The bottom of a frustrated band on an infinite decorated chain of four sites per cell

The operator cᵢ† puts a particle on site i. H is the sum of h over all shifts of the site numbers by multiples of 4. Enclose the lowest one-particle energy E₀ for
  (a) h = (−c₁†c₂ − c₁†c₅ − c₂†c₄ + 2c₃†c₄ − c₃†c₅ + 2c₃†c₆ + 2c₃†c₈ − c₄†c₆ + h.c.) − c₁†c₁ − c₃†c₃ − c₄†c₄
  (b) h = (c₁†c₂ + c₁†c₅ + c₂†c₄ + c₃†c₄ + 2c₃†c₅ − c₃†c₆ − c₃†c₈ + 2c₄†c₆ + h.c.) + 2c₁†c₁ − c₂†c₂ − c₃†c₃
  (c) h = (c₁†c₂ − 2c₁†c₅ − 2c₂†c₄ − 2c₃†c₄ + c₃†c₅ + c₃†c₆ − 2c₃†c₈ + c₄†c₆ + h.c.) + c₁†c₁ + 2c₂†c₂ + 2c₃†c₃
  (d) h = (−c₁†c₂ + 2c₁†c₅ + 2c₂†c₄ + 2c₃†c₄ − 2c₃†c₅ + 2c₃†c₆ − 2c₃†c₈ + 2c₄†c₆ + h.c.) + c₁†c₁ − c₂†c₂ − c₄†c₄

Bounds are rounded outwards (lower ones down, upper ones up). Percentages come from the rounded numbers as printed.

(a) For amplitudes that gain a phase z = exp(ik) per cell, H becomes
  [−1 − z − z⁻¹, −1, −z⁻¹, 0]
  [−1, 0, 2z⁻¹, −1 − z⁻¹]
  [−z, 2z, −1, 2 + 2z]
  [0, −1 − z, 2 + 2z⁻¹, −1]
Making every hopping negative can only lower E₀, as replacing ψ by |ψ| shows. The least ratio Hψ/ψ of any positive ψ is then a lower bound (Barta). With all hoppings negative and z = 1, (4, 6, 9, 9) goes to (−27, −40, −61, −57), so E₀ ≥ −61/9 ≥ −6.78.

With the true signs, and x = cos k in [−1, 1], the leading minors of H + 6.3 are
  −2x + 5.3 ≥ 3.3, least at x = 1
  −12.6x + 32.39 ≥ 19.79, least at x = 1
  −58.78x + 148.167 ≥ 89.387, least at x = 1
  154x² − 547.634x + 395.1851 ≥ 1.5511, least at x = 1
The last is never negative and the others are positive, so by Sylvester's criterion E₀ ≥ −6.3. But det(H + 6.2) = 152x² − 518.896x + 347.9296 is −18.9664 at x = 1, so a level lies below −6.2.

Hence −6.3 ≤ E₀ ≤ −6.2, a gap of 1.8% of the upper bound's depth below the spectrum's mean (at −3/4). Numerically (uncertified) E₀ ≈ −6.2928, so the upper bound has 93% of the slack.

(b) Now H(z) is
  [2 + z + z⁻¹, 1, 2z⁻¹, 0]
  [1, −1, −z⁻¹, 1 + 2z⁻¹]
  [2z, −z, −1, 1 − z]
  [0, 1 + 2z, 1 − z⁻¹, 0]
With all hoppings negative and z = 1, (5, 9, 8, 8) goes to (−25, −46, −43, −43), so E₀ ≥ −43/8 ≥ −5.38.

With the true signs, the leading minors of H + 4.3 are
  2x + 6.3 ≥ 4.3, least at x = −1
  6.6x + 19.79 ≥ 13.19, least at x = −1
  19.78x + 41.807 ≥ 22.027, least at x = −1
  −9.2x² + 23.874x + 39.6401 ≥ 6.5661, least at x = −1
So E₀ ≥ −4.3. But det(H + 4.2) = −8.8x² + 19.536x + 23.3296 is −5.0064 at x = −1, so a level lies below −4.2.

Hence −4.3 ≤ E₀ ≤ −4.2, a gap of 2.4% of the upper bound's depth below the spectrum's mean (at 0). Numerically E₀ ≈ −4.2448, so the lower bound has 55% of the slack.

(c) Now H(z) is
  [1 − 2z − 2z⁻¹, 1, z⁻¹, 0]
  [1, 2, z⁻¹, −2 + z⁻¹]
  [z, z, 2, −2 − 2z]
  [0, −2 + z, −2 − 2z⁻¹, 0]
With all hoppings negative and z = 1, (7, 6, 7, 9) goes to (−34, −29, −35, −46), so E₀ ≥ −46/9 ≥ −5.12.

With the true signs, the leading minors of H + 3.9 are
  −4x + 4.9 ≥ 0.9, least at x = 1
  −23.6x + 27.91 ≥ 4.31, least at x = 1
  −135.24x + 155.869 ≥ 20.629, least at x = 1
  78.4x² − 332.676x + 260.6591 ≥ 6.3831, least at x = 1
So E₀ ≥ −3.9. But det(H + 3.8) = 76.8x² − 302.688x + 225.1536 is −0.7344 at x = 1, so a level lies below −3.8.

Hence −3.9 ≤ E₀ ≤ −3.8, a gap of 2.0% of the upper bound's depth below the spectrum's mean (at 5/4). Numerically E₀ ≈ −3.8113, so the lower bound has 89% of the slack.

(d) Now H(z) is
  [1 + 2z + 2z⁻¹, −1, −2z⁻¹, 0]
  [−1, −1, 2z⁻¹, 2 + 2z⁻¹]
  [−2z, 2z, 0, 2 − 2z]
  [0, 2 + 2z, 2 − 2z⁻¹, −1]
With all hoppings negative and z = 1, (5, 8, 8, 9) goes to (−39, −65, −62, −73), so E₀ ≥ −65/8 ≥ −8.13.

With the true signs, the leading minors of H + 5.6 are
  4x + 6.6 ≥ 2.6, least at x = −1
  18.4x + 29.36 ≥ 10.96, least at x = −1
  87.04x + 127.616 ≥ 40.576, least at x = −1
  −32x² + 45.184x + 88.4736 ≥ 11.2896, least at x = −1
So E₀ ≥ −5.6. But det(H + 5.5) = −32x² + 25.5x + 57.1875 is −0.3125 at x = −1, so a level lies below −5.5.

Hence −5.6 ≤ E₀ ≤ −5.5, a gap of 1.9% of the upper bound's depth below the spectrum's mean (at −1/4). Numerically E₀ ≈ −5.5029, so the lower bound has 97% of the slack.